Free energy of the Ising antiferromagnet in a field on a two-dimensional net with coordination 2, 3, 4 and 5

The infinite net has sites A, B, C and D in each cell (x,y). The bonds are A–B, A–B(−1,0), A–D(0,−1), B–B(1,0), B–C, C–D, D–D(1,0) and their translates, where a bare letter means cell 0. Each site has a spin + or −, and δᵢⱼ is 1 for equal spins and 0 otherwise, while uᵢ is 1 for + and 0 for −. The Boltzmann weight has a factor (3/5)^δᵢⱼ for each bond and 5^uᵢ for each site. Up to a shift of the energy's zero, that is H = −ΣJσᵢσⱼ − hΣσᵢ with βJ = −0.255 and βh = 0.805. Z sums these weights on a box of N sites with free boundaries. Bound p = lim (ln Z)/N, which is −βf per site.

Bounds are rounded outwards (lower ones down, upper ones up). Gaps and percentages come from the printed numbers.

Give the states +, − independent probabilities (3/4, 1/4) on A; (5/8, 3/8) on B; (4/5, 1/5) on C; (2/3, 1/3) on D. By Gibbs–Bogoliubov, p is at least any state's entropy plus its mean log weight, here 0.5902 + 0.9925 ln(3/5) + 0.7104 ln 5, so p ≥ 1.2265.

Order the sites by y, then x, then letter, and write the weight as a product of one factor W per site, which depends on that site and on a few earlier ones, its shield. Summing over the last site turns its W into a number R(shield), and so on backwards, so each site multiplies Z by between min R and max R. Moving a positive factor from some sites in one W to their translates in another leaves p unchanged, and can make R more even. Each site is numbered 0, and its shield 1, 2, … is the first k of its list, but always includes those before the semicolon, with which it interacts.
A: B(−1,0), D(0,−1); D(1,−1), D(2,−1), D(−1,0), D(3,−1), D(4,−1), D(5,−1), D(6,−1)
B: A, B(−1,0); D(1,−1), D(2,−1), D(−1,0), D(3,−1), D(4,−1), D(5,−1), D(6,−1)
C: B; D(−1,0), D(−2,0), D(2,−1), D(1,−1), D(3,−1), D(−3,0), D(4,−1), D(−4,0)
D: C, D(−1,0); B, D(−2,0), D(2,−1), D(1,−1), D(3,−1), D(−3,0), D(4,−1)

With nothing moved, only the sites that interact with site 0 matter.
A: W = (3/5)^(δ₀₁ + δ₀₂) · 5^u₀, so R(++) = 9/5 + 1 = 14/5, R(+−) = R(−+) = 3 + 3/5 = 18/5, R(−−) = 5 + 9/25 = 134/25.
B: W = (3/5)^(δ₀₁ + δ₀₂) · 5^u₀, so R(++) = 9/5 + 1 = 14/5, R(+−) = R(−+) = 3 + 3/5 = 18/5, R(−−) = 5 + 9/25 = 134/25.
C: W = (3/5)^δ₀₁ · 5^u₀, so R(+) = 3 + 1 = 4, R(−) = 5 + 3/5 = 28/5.
D: W = (3/5)^(δ₀₁ + δ₀₂) · 5^u₀, so R(++) = 9/5 + 1 = 14/5, R(+−) = R(−+) = 3 + 3/5 = 18/5, R(−−) = 5 + 9/25 = 134/25.
Hence 14/5 × 14/5 × 4 × 14/5 ≤ e^(4p) ≤ 134/25 × 134/25 × 28/5 × 134/25, and 1.118 ≤ p ≤ 1.690.

At k = 1, move factors from 1,2 of B to 0,1 of A; 1 of A to 0 of B; 2 of A to 0 of D; 1 of B to 0 of A; 2 of B to 0 of B; 1 of C to 0 of B; 1 of D to 0 of C and 2 of D to 0 of D.
A: W = (3/5)^(δ₀₁ + δ₀₂) · 5^u₀ · (10/9)^δ₀₁ · (19/15)^u₁ · (27/20)^u₂ · (23/28)^u₀, so R(++) = 2.809 + 1.710 = 4.519, R(+−) = 3.468 + 0.760 = 4.228, R(−+) = 3.327 + 0.900 = 4.227, R(−−) = 4.107 + 0.400 = 4.507.
B: W = (3/5)^(δ₀₁ + δ₀₂) · 5^u₀ · (9/10)^δ₁₂ · (15/19)^u₀ · (28/23)^(−u₀ + u₁ + u₂) · (17/23)^u₀, so R(++) = 1.151 + 1.334 = 2.485, R(+−) = R(−+) = 1.751 + 0.730 = 2.481, R(−−) = 2.157 + 0.324 = 2.481.
C: W = (3/5)^δ₀₁ · 5^u₀ · (23/17)^u₁ · (15/19)^u₀, so R(+) = 1035/323 + 23/17 = 1472/323, R(−) = 75/19 + 3/5 = 432/95.
D: W = (3/5)^(δ₀₁ + δ₀₂) · 5^u₀ · (20/27)^u₀ · (19/15)^(−u₀ + u₁ + u₂), so R(++) = 1.689 + 1.604 = 3.293, R(+−) = R(−+) = 2.222 + 0.760 = 2.982, R(−−) = 2.924 + 0.360 = 3.284.
Hence, rounding outwards, 4.226 × 2.480 × 432/95 × 2.982 ≤ e^(4p) ≤ 4.520 × 2.485 × 1472/323 × 3.294, and 1.239 ≤ p ≤ 1.282.

Next, arbitrary moved factors are optimized for each side separately, the lower one by a local search. The upper bound is then the Markov entropy decomposition, which replaces the entropy per site by that of a site given its shield. Gaps are relative to Δ = p − 1.0509, the gain over uniformly random states, which is 0.212 at the midpoint of the best bounds.
k | shield states | p ≥ | p ≤ | gap/Δ | time
1 | 14 | 1.255 | 1.278 | 11% | 0.2 s
2 | 16 | 1.257 | 1.272 | 7.1% | 0.2 s
3 | 32 | 1.2602 | 1.2652 | 2.4% | 0.2 s
4 | 64 | 1.2613 | 1.2646 | 1.6% | 0.2 s
5 | 128 | 1.26302 | 1.26356 | 0.25% | 0.3 s
6 | 256 | 1.26318 | 1.26331 | 0.061% | 0.4 s
7 | 512 | 1.263237 | 1.263267 | 0.014% | 0.8 s
8 | 1,024 | 1.263243 | 1.263259 | 0.0075% | 3 s
9 | 2,048 | 1.2632487 | 1.2632549 | 0.0029% | 10 s

The Bethe approximation, 1.2656, lies 1.1% of Δ above the best upper bound. At k = 7, the upper bound is 1.690 with nothing moved, 1.2910 with one-site factors, 1.263446 with pairs, 1.263269 with triples and 1.263267 with four-site factors, as with all factors.

The local distribution that attains the k = 9 upper bound has, uncertified, ⟨δᵢⱼ⟩ = 0.479 and ⟨uᵢ⟩ = 0.695, against 0.567 and 0.710 in the product state. With the weight 5^(uᵢ) changed to w^(uᵢ), w = 1000/201 gives p ≤ 1.2597881 and w = 201/40 gives p ≤ 1.2667245. As p is convex in ln w, with slope ⟨uᵢ⟩, chords to p ≥ 1.2632487 prove 0.6938 ≤ ⟨uᵢ⟩ ≤ 0.6969, averaged over sites.